Which orbitals give the best lower bound from a few operators: two N–F σ bonds of difluoramine with its F1–N and N–F3 bonds stretched to 3.20 Å

Difluoramine (F₂HN, SMILES FNF, with its heavy atoms numbered from the left), with its F1–N and N–F3 bonds stretched from 1.38 to 3.20 Å. We keep 4 electrons in 4 delocalized RHF/cc-pVDZ orbitals, named by their main parts, and freeze the other 22. Filled in the mean field: 1 = σ(F1–N) − σ(N–F3), 2 = σ(F1–N) + σ(N–F3). Empty: 3 = σ*(F1–N) − σ*(N–F3), 4 = σ*(F1–N) + σ*(N–F3).

Let a_p and b_p remove an up and a down electron from orbital p, and E_pq = a_p†a_q + b_p†b_q. Then H = Σ h_pq E_pq + ½ Σ (pq|rs) (E_pq E_rs − δ_qr E_ps) is defined by these rounded integrals, with h_pq = h_qp and (pq|rs) = (qp|rs) = (rs|pq). Any others are set to zero. That can drop small repulsion integrals, apart from their mean field, which we add to h. With that and the rounding, this H is only a model of the active space. Energies are in millihartree.
h11 = −1313, h22 = −1312, h33 = −1349, h44 = −1347, h14 = 60, h23 = 60
(11|11) = 354, (11|22) = 346, (11|33) = 349, (11|44) = 366, (22|22) = 355, (22|33) = 366, (22|44) = 351, (33|33) = 446, (33|44) = 416, (44|44) = 448
(12|12) = 153, (13|13) = 95, (14|14) = 192, (23|23) = 193, (24|24) = 96, (34|34) = 73
(11|14) = 9, (11|23) = 20, (22|14) = 19, (22|23) = 8, (33|14) = −83, (33|23) = −105, (44|14) = −104, (44|23) = −83
(12|13) = 108, (12|24) = 108, (12|34) = 100, (13|24) = 95, (13|34) = 60, (14|23) = 177, (24|34) = 60

E₀ is the lowest energy of this finite-basis H for 4 electrons with total spin 0. ⟨H⟩ is linear in the moments γ_pq = ⟨E_pq⟩ and Γ(pq|rs) = ⟨E_pq E_rs⟩ − δ_qr γ_ps, the spin-free one- and two-electron reduced density matrices (RDMs). As H is real, we can take the state to be real, with γ_pq = γ_qp and Γ(pq|rs) = Γ(rs|pq) = Γ(qp|sr). Minimizing ⟨H⟩ over all values of the moments that meet a chosen set of necessary conditions is a semidefinite program, and gives a lower bound (the variational 2-RDM method, or bootstrap).

Our operators are the excitations E_pq, the triplet excitations M_pq = √6 b_p†a_q, the singlet pairs S_pq = b_q a_p + b_p a_q, the triplet pairs T_pq = √6 a_q a_p, the hole pairs S† and T†, and c_p = √2 a_p and c†. The square roots only clear fractions. Averaging a state over all directions of its spin leaves γ and Γ unchanged, so we always do so, for trial states too. Then γ and Γ determine the averages of our operators' products. Normal ordering gives
⟨E_pq†E_rs⟩ = δ_pr γ_qs + Γ(qp|rs)
⟨M_pq†M_rs⟩ = 3δ_pr γ_qs − Γ(qp|rs) − 2Γ(qs|rp)
⟨S_pq†S_rs⟩ = Γ(pr|qs) + Γ(ps|qr)
For holes, add 2δ_pq w_rs + 2δ_rs w_pq − δ_ps w_rq − δ_rq w_ps to each Γ(pq|rs), where w = δ − γ.

The N-representability conditions that we impose are:
- Sum rules, two for the number of electrons and one for the total spin: Σ γ_pp = 4, Σ_r Γ(pq|rr) = 3γ_pq and Σ_r Γ(pr|rq) = 0.
- Box bounds: 0 ≤ γ_pp ≤ 2, 0 ≤ Γ(pp|qq) ≤ 4, and any other γ is within ±1 and Γ within ±2.
- ⟨A†A⟩ ≥ 0 for each single operator A above.
- The square O†O has ⟨O†O⟩ ≥ 0 for every real combination O of the operators in a chosen basis, so that their moment matrix ⟨A†B⟩ is positive semidefinite. It has a block for each type of operator, and the constant 1 counts as type E. Complete blocks give the P (S, T), Q (S†, T†) and G (E, M) conditions.

This H is small enough to diagonalize, so we do that first. To make a trial state, we take the main kets of the exact lowest state, and optimize and round their amplitudes. This trial state, which we don't normalize, gives an upper bound. In its kets, pq creates the singlet pair a_p†b_q† + a_q†b_p†, and pp creates a_p†b_p†.
ψ = 20|11 22⟩ − 17|11 33⟩ − 16|22 44⟩ + 14|33 44⟩ − 12|13 24⟩ − 5|11 23⟩ − 5|14 23⟩ − 4|14 22⟩ + 4|14 33⟩ + 4|23 44⟩
Its energy is U ≈ −3929.632, and its correlation energy, counted from its first ket, is 467. The orbitals hold 1.15, 1.10, 0.90 and 0.85 electrons. By the gap we mean U minus the lower bound, and by a gain or loss a rise or fall of the lower bound. We also solve with complete blocks beforehand, and use that bound and E₀ to judge our progress and decide when to stop.

We start with an empty basis. The bound is then −11883.

A complete block is the same condition in any orbitals, but a few operators are not, and nor are the box bounds. We add up to 19 operators in these orbitals, and then start again in localized orbitals and atom-centred orbitals that span the same space. To set that budget, we made a first run in each set of orbitals, not shown here. Each could go past 12 operators while its gap was still large, but had to stop once it had 24 or more. They added 27, 19 and 19 respectively, and the first was cut off with its gap still large. We took the smallest number, but at least 12. At each step we look for single operators or small groups that would rule out the current minimizer, and shortlist them, mainly by cheap estimates that use ψ. We try each candidate by solving again, and keep the one that raises the bound most per operator. Those that we show or work through are picked afterwards: the winner, and a sample that favours large gains and violations. Choices are made before rounding, and ties or very near ties are broken arbitrarily. Gains, losses and computed bounds follow from the rounded gaps, so a very small gain or loss shows as zero. Moments, matrix entries, weights and other diagnostics are each rounded from unrounded values, so they can disagree in the last digits, or show as zero when small. Numbers are computed in floating point unless they are called proved. Proved bounds are rounded outwards, and the windows between them come from the printed numbers, as do percentages. By the minimizer we mean the optimal moments, taken near their analytic centre if they aren't unique.

The dual solution is a certificate: it writes ⟨H⟩ as the bound plus nonnegative terms, such as weighted squares. A term's slack is its value in ψ, so the slacks add up to the gap and show where the bound, or ψ, falls short. In a tight certificate, an operator's square can therefore have a large weight only if the operator nearly annihilates ψ. A certificate's split into squares isn't unique, so squares that we quote in different places can come from different splits. In tables, O combines the new operators, and perhaps some already in the basis, so that its square has a negative average at the minimizer.

Step 1. The gap is 7953. We try 22 candidates, and show 7.
Terms with most slack, taking at most one from each block: 354(2 + Γ(14|32)) has 710; 354(2 + Γ(14|23)) has 706; 216(2 + Γ(12|13)) has 432.
The off-diagonal moments that lower the minimizer's energy most, relative to ψ, are Γ(14|32) = −2 (0.01 in ψ; coefficient 354 in ⟨H⟩, counting every term with this moment), Γ(14|23) = −2 (0.00 in ψ; coefficient 354 in ⟨H⟩), Γ(12|13) = −2 (0.00 in ψ; coefficient 216 in ⟨H⟩) and Γ(12|42) = −2 (0.00 in ψ; coefficient 216 in ⟨H⟩).
add | O | ⟨O†O⟩ | in ψ | gain
E12, E21, E31, E42 | E12 + E21 + E31 + E42 | −20 | 2.6 | 1487
E14, E23, E41, E44 | E41 + 0.9 E14 + 0.9 E23 − 0.8 E44 | −20 | 1.3 | 1854
M12, M13 | M13 − 0.9 M12 | −13 | 1.6 | 222
M13, M24, M34 | M13 − 0.9 M24 − 0.7 M34 | −20 | 2.0 | 611
M14, M23 | M14 − M23 | −8.0 | 1.7 | 400
M24, M31 | M24 − M31 | −10 | 1.1 | 35
S12, S34 | S12 + S34 | −8.0 | 0.02 | 522
We keep E14, E23, E41 and E44. The new certificate has E44 in the square of E41 + 0.71 E23 − 0.7 E44 + 0.28 E14, with weight 128, and its cross terms with E44 supply −126 of the coefficient −166 of Γ(23|44) in ⟨H⟩.

Step 2. The gap is 6099. We try 22 candidates, and show 10.
(a) The minimizer has Γ(22|23) = 2 (−0.20 in ψ; coefficient 16 in ⟨H⟩) and Γ(12|24) = −2 (−0.17 in ψ; coefficient 216 in ⟨H⟩). For A = M32, B = M41 and C = M22,
⟨A†A⟩ = 3γ22 − 2Γ(22|33) − Γ(23|32) = 0
⟨A†B⟩ = −2Γ(12|34) − Γ(14|32) = 5.91, ⟨B†B⟩ = 3γ11 − 2Γ(11|44) − Γ(14|41) = 0
⟨A†C⟩ = −3Γ(22|23) = −6, ⟨B†C⟩ = −2Γ(12|24) − Γ(14|22) = 6, ⟨C†C⟩ = 3γ22 − 3Γ(22|22) = 1.5
So O = A − B + 0.9C has ⟨O†O⟩ = −32, against 4.3 in ψ.
Adding M22, M32 and M41 would constrain Γ(14|22), Γ(12|34), Γ(12|24) and Γ(22|23), whose box-bound terms have slack 270 + 261 + 176 + 66 = 773. They gain 659.
(b) The minimizer has Γ(14|32) = −1.91 (0.01 in ψ; coefficient 354 in ⟨H⟩), Γ(14|23) = −1.70 (0.00 in ψ; coefficient 354 in ⟨H⟩), Γ(23|23) = −2 (−0.69 in ψ; coefficient 193 in ⟨H⟩), γ22 = 1, γ33 = 1, γ44 = 1, Γ(14|41) = 1 and Γ(23|32) = 1. For O = E23 + E32 + 0.9 E14,
⟨O†O⟩ = [γ33 + Γ(23|32)] + [γ22 + Γ(23|32)] + 0.81[γ44 + Γ(14|41)] + 2Γ(23|23) + 1.8Γ(14|32) + 1.8Γ(14|23) = 2.00 + 2.00 + 1.62 − 4.00 − 3.44 − 3.06 = −4.88, against 0.74 in ψ.
Adding E32 would constrain Γ(23|23), whose box-bound term has slack 252. It gains 685.
(c) The minimizer has Γ(23|33) = 2 (0.17 in ψ; coefficient −210 in ⟨H⟩), Γ(22|33) = 1 and Γ(33|33) = 0.5. For O = M23 + 0.9 M33,
⟨O†O⟩ = [3γ33 − 2Γ(22|33) − Γ(23|32)] + 0.81[3γ33 − 3Γ(33|33)] − 5.4Γ(23|33) = 0.00 + 1.22 − 10.80 = −9.58, against 2.1 in ψ.
Adding M23 and M33 would constrain Γ(23|33), whose box-bound term has slack 468. They gain 412.
Gains from other candidates: E22 → 248; M11, M32 and M41 → 731; S12 and S13 → 361; S12 and S24 → 397; S12† and S13† → 486; S12†, S13† and S24† → 1405; S13† and S24† → 473.
We keep E32. To see why E23 and E32 go together, note that E23|11 33⟩ = E32|11 22⟩. These kets have amplitudes −17 and 20 in ψ, so they cancel in E23 + 0.85 E32. Its square averages to 0.17 in ψ, against 0.70 for E23 alone. The new certificate has E32 in the square of E23 + 0.96 E41 + 0.96 E32 + 0.84 E14 + …, with weight 101, and its cross terms with E32 supply 186 of the coefficient 354 of Γ(14|32) in ⟨H⟩.

Step 3. The gap is 5414. We try 22 candidates, and show 11.
(a) The minimizer has Γ(13|42) = −2 (0.00 in ψ; coefficient 190 in ⟨H⟩), Γ(12|43) = −2 (0.00 in ψ; coefficient 200 in ⟨H⟩), γ22 = 1.07, γ44 = 0.93, Γ(11|22) = 0.75, Γ(12|21) = −0.61, Γ(33|44) = 0.46 and Γ(34|43) = −0.46. For O = M12 − M34,
⟨O†O⟩ = [3γ22 − 2Γ(11|22) − Γ(12|21)] + [3γ44 − 2Γ(33|44) − Γ(34|43)] + 2[Γ(12|43) + 2Γ(13|42)] = 2.32 + 2.33 − 12.00 = −7.35, against 2.3 in ψ.
Adding M12 and M34 would constrain Γ(12|43) and Γ(13|42), whose box-bound terms have slack 400 + 380 = 780. They gain 246.
(b) The minimizer has Γ(23|33) = 2 (0.17 in ψ; coefficient −210 in ⟨H⟩), γ23 = 0.40, γ33 = 0.93, Γ(23|23) = −1.08, Γ(23|32) = 0.93 and Γ(33|33) = 0.46. For O = E33 − 0.8 E32 − 0.7 E23,
⟨O†O⟩ = [γ33 + Γ(33|33)] + 0.64[γ22 + Γ(23|32)] + 0.49[γ33 + Γ(23|32)] − 1.6[γ23 + Γ(23|33)] − 1.4Γ(23|33) + 1.12Γ(23|23) = 1.39 + 1.28 + 0.91 − 3.84 − 2.80 − 1.21 = −4.27, against 1.2 in ψ.
Adding E33 would constrain Γ(23|33) and Γ(14|33), whose box-bound terms have slack 468 + 153 = 621. It gains 562.
Gains from other candidates: E11 → 90; E13, E24 and E42 → 683; M11, M23 and M41 → 499; M13 and M24 → 364; M14, M22 and M23 → 569; M21 and M24 → 322; S14 and S23 → 384; S12†, S24† and S34† → 617; S14† and S23† → 384.
We keep E33. The new certificate has E33 in the square of E32 − 0.89 E33 + 0.51 E44 + 0.31 E14 + 0.14 E41 + …, with weight 90, and its cross terms with E33 supply −73 of the coefficient −166 of Γ(14|33) in ⟨H⟩.

Steps 4 to 8, showing only what we keep:
step | gap | add | O | ⟨O†O⟩ | in ψ | gain
4 | 4852 | S12, S13, S24, S34 | S12 + 0.9 S13 + 0.9 S24 + 0.7 S34 | −29 | <0.1 | 1576
5 | 3276 | S14, S23 | S14 + S23 | −8.0 | 0.18 | 573
6 | 2703 | S11, S22, S33, S44 | S11 + S22 + S33 + S44 | −47 | 0.1 | 1986
7 | 717 | 1 | E14 + 0.7 E23 + 0.6 E32 − 1.3 | −2.1 | 2.6 | 186
8 | 531 | S12†, S13† | S12† + S13† | −1.7 | 1.0 | 43

With 19 operators added, the bound is −4418 and the gap is 488.

The sum-of-squares certificate for the conditions that we chose, rounded to rational numbers and verified in exact arithmetic, proves E₀ ≥ −4418. These are some of its main squares:
weight | operator | slack
120 | S24 + 0.83 S13 + 0.72 S12 + 0.5 S34 | 3
64 | S34 + 0.81 S12 − 0.18 S13 | 1
25 | S11 + 0.82 S22 + 0.62 S33 + 0.54 S44 | 17
Note that S24|22 44⟩ = −0.5 S13|13 24⟩. These kets have amplitudes −16 and −12 in ψ, so they cancel in S24 + 0.67 S13. Its square averages to 0.19 in ψ, against 0.75 for S24 alone.
Note that S34|13 24⟩ = S12|11 22⟩ and S34|14 23⟩ = S12|11 22⟩. In ψ, |13 24⟩, |14 23⟩ and |11 22⟩ have amplitudes −12, −5 and 20, so they cancel in S34 + 0.85 S12. Its square averages to 0.0007 in ψ, against 0.60 for S34 alone.
Note that S44|22 44⟩ = S11|11 22⟩. These kets have amplitudes −16 and 20 in ψ, so they cancel in S44 + 0.8 S11. Its square averages to less than 0.001 in ψ, against 1.1 for S44 alone.

With the trial state, we have proved −4418 ≤ E₀ ≤ −3929, a window of 489, or 1.0 times ψ's correlation energy. Our earlier diagonalization gave E₀ ≈ −3930, so the lower bound is off by 488 and the upper by 1.

Now take localized orbitals. In terms of the first set of orbitals χ, they are:
1 = σ(F1–N) ≈ 0.71χ1 + 0.71χ2
2 = σ(N–F3) ≈ −0.71χ1 + 0.71χ2
3 = σ*(F1–N) ≈ 0.71χ3 + 0.71χ4
4 = σ*(N–F3) ≈ −0.71χ3 + 0.71χ4
The integrals are rounded afresh, so E₀ may change a little:
h11 = −1312, h22 = −1312, h33 = −1348, h44 = −1348, h12 = 1, h13 = 60, h24 = −60, h34 = 3
(11|11) = 503, (11|22) = 198, (11|33) = 458, (11|44) = 257, (22|22) = 503, (22|33) = 257, (22|44) = 458, (33|33) = 504, (33|44) = 358, (44|44) = 504
(12|12) = 4, (13|13) = 280, (14|14) = 8, (23|23) = 8, (24|24) = 280, (34|34) = 15
(11|13) = 122, (11|24) = 94, (22|13) = −94, (22|24) = −122, (33|13) = −33, (33|24) = 154, (44|13) = −154, (44|24) = 33
(12|14) = 6, (12|23) = −6, (12|34) = −8, (13|24) = −89, (14|23) = −8, (14|34) = −11, (23|34) = 11

As before, we first diagonalize H, solve with complete blocks, and make a trial state:
ψ = 50|11 22⟩ − 42|11 44⟩ − 42|22 33⟩ + 35|33 44⟩ + 29|14 23⟩ + 12|13 24⟩ + 11|11 24⟩ − 11|13 22⟩ + 9|13 44⟩ − 9|24 33⟩
Its energy is U ≈ −3930.807, and its correlation energy, counted from its first ket, is 473. The orbitals hold 1.13, 1.13, 0.87 and 0.87 electrons.

With the same starting basis, the bound is −8980.

Steps 1 to 3, showing only what we keep:
step | gap | add | O | ⟨O†O⟩ | in ψ | gain
1 | 5049 | S11†, S13† | S11† + S13† | −12 | 0.6 | 930
2 | 4119 | S33† | S11† + S33† | −8.0 | 0.05 | 662
3 | 3457 | E24, E31, E42 | E24 − E31 + E42 | −12 | 1.1 | 1210

Step 4. The gap is 2247. We try 24 candidates, and show 7.
Off the diagonal, the energy is lowered most by Γ(24|33) = −2 (0.03 in ψ; coefficient 308 in ⟨H⟩), Γ(11|13) = −2 (−0.19 in ψ; coefficient 244 in ⟨H⟩), Γ(22|24) = 2 (0.19 in ψ; coefficient −244 in ⟨H⟩) and Γ(13|44) = 1.37 (−0.03 in ψ; coefficient −308 in ⟨H⟩).
add | O | ⟨O†O⟩ | in ψ | gain
E22 | E31 − 0.8 E42 + 0.7 E22 | −3.3 | 2.2 | 525
M23, M43 | M23 − M43 | −12 | 1.9 | 214
S22, S24 | S24 − 0.8 S22 | −3.0 | 0.58 | 245
S22† | S22† − 0.7 S13† + 0.7 S33† | −11 | 1.7 | 48
S23† | S13† − S23† + 0.5 S11† | −1.0 | 0.84 | 0
S24† | S24† − 0.7 S13† + 0.7 S33† | −11 | 0.6 | 125
S44† | S44† − 0.7 S13† + 0.7 S33† | −11 | 2.2 | 85
We keep E22, which counts the electrons in σ(N–F3). The new certificate has E22 in the square of E24 + 0.77 E42 − 0.68 E31 − 0.5 E22, with weight 177.

Step 5. The gap is 1722. We try 25 candidates, and show 11.
Terms with most slack: 254(2 + Γ(24|33)) has 515; 134(2 + Γ(11|24)) has 273; 218(1 + γ24) has 224.
(a) The minimizer has Γ(24|33) = −2 (0.03 in ψ; coefficient 308 in ⟨H⟩), γ33 = 0.60, γ44 = 1.23, Γ(24|42) = −1.13 and Γ(33|33) = 0. For O = E24 + 0.9 E33,
⟨O†O⟩ = [γ44 + Γ(24|42)] + 0.81[γ33 + Γ(33|33)] + 1.8Γ(24|33) = 0.10 + 0.49 − 3.60 = −3.01, against 1.9 in ψ.
Adding E33 would constrain Γ(24|33), whose box-bound term has slack 515. It gains 546.
(b) The minimizer has Γ(22|24) = 1.37 (0.19 in ψ; coefficient −244 in ⟨H⟩) and γ24 = −1 (0.03 in ψ; coefficient −120 in ⟨H⟩). For A = M22 and B = M24,
⟨A†A⟩ = 3γ22 − 3Γ(22|22) = 0.15
⟨A†B⟩ = 3γ24 − 3Γ(22|24) = −7.10, ⟨B†B⟩ = 3γ44 − 2Γ(22|44) − Γ(24|42) = 0
So O = A + B has ⟨O†O⟩ = −14, against 2.2 in ψ.
Adding M22 and M24 would constrain γ24, whose box-bound term has slack 224. They gain 201.
(c) The minimizer has Γ(11|13) = −2 (−0.19 in ψ; coefficient 244 in ⟨H⟩) and γ34 = −1 (0.00 in ψ; coefficient 6 in ⟨H⟩). For A = S13†, B = S14† and C = S11†,
⟨A†A⟩ = 2 − γ11 − γ33 + Γ(11|33) + Γ(13|31) = 1.18
⟨A†B⟩ = −γ34 + Γ(11|34) + Γ(13|41) = 0.62, ⟨B†B⟩ = 2 − γ11 − γ44 + Γ(11|44) + Γ(14|41) = 0.60
⟨A†C⟩ = −2γ13 + 2Γ(11|13) = −2.05, ⟨B†C⟩ = −2γ14 + 2Γ(11|14) = 0, ⟨C†C⟩ = 4 − 4γ11 + 2Γ(11|11) = 3.57
So O = A − 0.7B + 0.5C has ⟨O†O⟩ = −0.55, against 0.45 in ψ.
Adding S14† would constrain γ34, whose box-bound term has slack 6. It gains 0.
Gains from other candidates: the constant → 444; E11 → 300; E41 → 0; M23 and M43 → 248; S11 and S33 → 69; S22† → 47; S24† → 127; c2† and c4† → 108.
We keep E33, which counts the electrons in σ*(F1–N).

Steps 6 to 13, showing only what we keep:
step | gap | add | O | ⟨O†O⟩ | in ψ | gain
6 | 1176 | E11 | E11 + E24 + 0.7 E42 | −4.6 | 2.2 | 352
7 | 824 | E13 | E13 + 0.9 E31 + 0.8 E22 | −3.3 | 1.3 | 206
8 | 618 | 1 | E24 + 0.7 E42 + 0.8 | −1.1 | 0.86 | 215
9 | 403 | S24† | S24† + 0.8 S11† + 0.8 S33† | −11 | 0.1 | 123
10 | 279.9 | S22†, S44† | S13† − 0.9 S22† − 0.9 S44† | −19 | 0.1 | 176.9
11 | 103.0 | E14, E32, E34 | E14 − 0.9 E32 − 0.9 E34 | −9.4 | 0.14 | 62.6
12 | 40.4 | E12 | E12 − E34 | −3.9 | <0.01 | 24.7
13 | 15.74 | E23 | E23 + 0.7 E24 | −1.4 | 1.0 | 6.63

With 19 operators added, the bound is −3939.92 and the gap is 9.11.

The sum-of-squares certificate for the conditions that we chose, rounded to rational numbers and verified in exact arithmetic, proves E₀ ≥ −3939.93. These are some of its main squares:
weight | operator | slack
129 | S13† + 0.63 S11† + 0.33 S33† − 0.06 S22† + … | 0.2
91 | E13 + 0.82 E31 + 0.76 E11 − 1.5 + … | 1.5
54 | E24 + 0.8 E33 + 0.76 E42 − 0.98 + … | 1.7
Note that S13†|13 22⟩ = −S11†|22 33⟩. These kets have amplitudes −11 and −42 in ψ, so they cancel in S13† + 0.26 S11†. Its square averages to 0.00003 in ψ, against 0.081 for S13† alone.

With the trial state, we have proved −3939.93 ≤ E₀ ≤ −3930.80, a window of 9.13, or 1.9% of ψ's correlation energy. Our earlier diagonalization gave E₀ ≈ −3930.89, so the lower bound is off by 9.04 and the upper by 0.09.

Now take atom-centred orbitals. In terms of the first set of orbitals χ, they are:
1 = p(F1→N) ≈ 0.56χ1 + 0.56χ2 + 0.43χ3 + 0.43χ4
2 = p(N→F1) ≈ 0.43χ1 + 0.43χ2 − 0.56χ3 − 0.56χ4
3 = p(N→F3) ≈ −0.43χ1 + 0.43χ2 − 0.56χ3 + 0.56χ4
4 = p(F3→N) ≈ −0.56χ1 + 0.56χ2 + 0.43χ3 − 0.43χ4
The integrals are rounded afresh, so E₀ may change a little:
h11 = −1268, h22 = −1393, h33 = −1393, h44 = −1268, h12 = 4, h13 = 2, h23 = −1, h24 = 2, h34 = 4
(11|11) = 868, (11|22) = 179, (11|33) = 169, (11|44) = 107, (22|22) = 698, (22|33) = 627, (22|44) = 169, (33|33) = 698, (33|44) = 179, (44|44) = 868
(23|23) = 35
(11|12) = −12, (22|12) = −12, (22|34) = −11, (33|12) = −11, (33|34) = −12, (44|34) = −12

As before, we first diagonalize H, solve with complete blocks, and make a trial state:
ψ = 50|12 34⟩ + 23|14 23⟩ + 4|11 34⟩ + 4|12 44⟩ + 2|12 33⟩ + 2|22 34⟩
Its energy is U ≈ −3931.400. The orbitals hold 1.00, 1.00, 1.00 and 1.00 electrons.

With the same starting basis, the bound is −4588.

Steps 1 and 2, showing only what we keep:
step | gap | add | O | ⟨O†O⟩ | in ψ | gain
1 | 657 | S22, S33 | S22 + S33 | −8.0 | 0.01 | 70
2 | 587 | M13, M14 | M13 − 0.8 M14 | −12 | 1.6 | 66

Step 3. The gap is 521. We try 22 candidates, and show 6.
Slack in each block or other part of the certificate, leaving out any that rounds to zero: box bounds 158, single operators 279, M 84.
Terms with most slack: the square of T23† with weight 51 has 103; the square of T14 with weight 51 has 103.
Off the diagonal, the energy is lowered most by Γ(12|22) = 2 (0.04 in ψ; coefficient −24 in ⟨H⟩), Γ(11|12) = 2 (0.08 in ψ; coefficient −24 in ⟨H⟩) and Γ(22|34) = 2 (0.12 in ψ; coefficient −22 in ⟨H⟩).
add | O | ⟨O†O⟩ | in ψ | gain
E21, E22, E44 | E22 − 0.9 E21 − 0.9 E44 | −8.8 | 1.2 | 70
M12, M22 | M12 + 0.8 M22 | −7.7 | 2.1 | 23
M12, M44 | M12 − 0.8 M44 | −7.7 | 2.4 | 34
M24 | M24 − 0.8 M14 | −7.7 | 2.2 | 41
S12 | S22 − 0.8 S12 | −5.1 | 0.88 | 23
S14†, S24† | S14† + 0.9 S24† | −8.2 | 1.1 | 49
We keep M24, which moves an electron from p(F3→N) to p(N→F1) and flips its spin. The new certificate has M24 in the square of M24 − 0.05 M14, with weight 74.

Step 4. The gap is 480. We try 22 candidates, and show 6.
Gains from some candidates: E11 and E33 → 20; E22 and E44 → 20; M11 and M34 → 22; M12 → 0; T13†, T14† and T24† → 47; T14† and T24† → 24.
A larger group can help where its members can't. So when progress is slow, we may also add many of a block's operators at once, and repeatedly drop those that the certificate needs least. Of the groups along the way that are small enough for one step (never over 14) and keep over 15% of the gain that the pruning starts with, we take the one that gains most per operator. Blocks that are hardly violated or lack fewer than four operators are left out. A dash means that the operators added gain too little to be worth pruning, or that pruning left no such group.
block | lowest eigenvalue if complete | missing operators | gain from all | group left by pruning | its gain | per operator
E | −4.6 | 17 | 469 | 1, E22, E33 | 340 | 113
M | −6.2 | 13 | 117 | M41, M42 | 41 | 21
S | −2.8 | 8 | 84 | S13, S14 | 34 | 17
S† | −1.7 | 10 | 87 | S11†, S12†, S13†, S14†, S22†, S23†, S24† | 62 | 8.9
T | −4.9 | 6 | 100 | T13, T14, T23, T24 | 90 | 23
T† | −4.9 | 6 | 100 | T13†, T14†, T23†, T24† | 90 | 23
c | −1.6 | 4 | 4 | – | – | –
c† | −0.56 | 4 | 0 | – | – | –
We keep the constant, E22 and E33.

Steps 5 to 13, showing only what we keep:
step | gap | add | O | ⟨O†O⟩ | in ψ | gain
5 | 140.2 | E21 | E33 − 0.8 E21 | −0.92 | 1.8 | 16.5
6 | 123.7 | E11 | E11 − 0.8 E21 | −1.0 | 1.9 | 24.2
7 | 99.5 | E12 | E11 − 0.8 E12 | −1.0 | 1.7 | 31.0
8 | 68.5 | E43 | E22 − 0.8 E43 | −0.94 | 1.8 | 14.7
9 | 53.8 | E34 | E33 − 0.8 E34 | −0.94 | 1.8 | 32.1
10 | 21.72 | S11 | S11 + S22 | −6.7 | 0.04 | 3.02
11 | 18.70 | S44 | S33 + S44 | −6.6 | 0.04 | 2.48
12 | 16.22 | E23, E31, E32 | E32 − E33 − 0.7 E31 + 0.3 E23 | −4.5 | 1.6 | 6.79
13 | 9.43 | E13 | E11 + 0.8 E13 − 0.6 E33 | −1.2 | 1.1 | 1.70

With 19 operators added, the bound is −3939.13 and the gap is 7.73.

The sum-of-squares certificate for the conditions that we chose, rounded to rational numbers and verified in exact arithmetic, proves E₀ ≥ −3939.14. These are some of its main squares:
weight | operator | slack
363 | E22 + 0.93 E33 + 0.43 E11 − 2.33 + … | 1.3
231 | E11 − 0.07 E12 + 0.04 E21 − 1.01 + … | 1.2
27 | E33 − 0.07 E34 − 0.05 E13 − 0.97 + … | 0.5
The sum E11 + E22 counts the electrons in p(F1→N) and p(N→F1) together, and that number fluctuates much less than its parts: its variance is 0 in ψ, against 0.0053 for E22 alone.

With the trial state, we have proved −3939.14 ≤ E₀ ≤ −3931.40, a window of 7.74. Our earlier diagonalization gave E₀ ≈ −3931.58, so the lower bound is off by 7.56 and the upper by 0.18.

Each set of orbitals has its own trial state, and complete blocks would leave them gaps of 3.35, 3.06 and 3.32. So to compare them, we give how far each gap is above that:
operators added, at most | delocalized orbitals | localized orbitals | atom-centred orbitals
0 | 7950 | 5046 | 654
4 | 6096 | 3454 | 518
8 | 4849 | 1173 | 136.9
11 | 3273 | 400 | 65.2
15 | 2700 | 99.9 | 12.90
19 | 485 | 6.05 | 4.41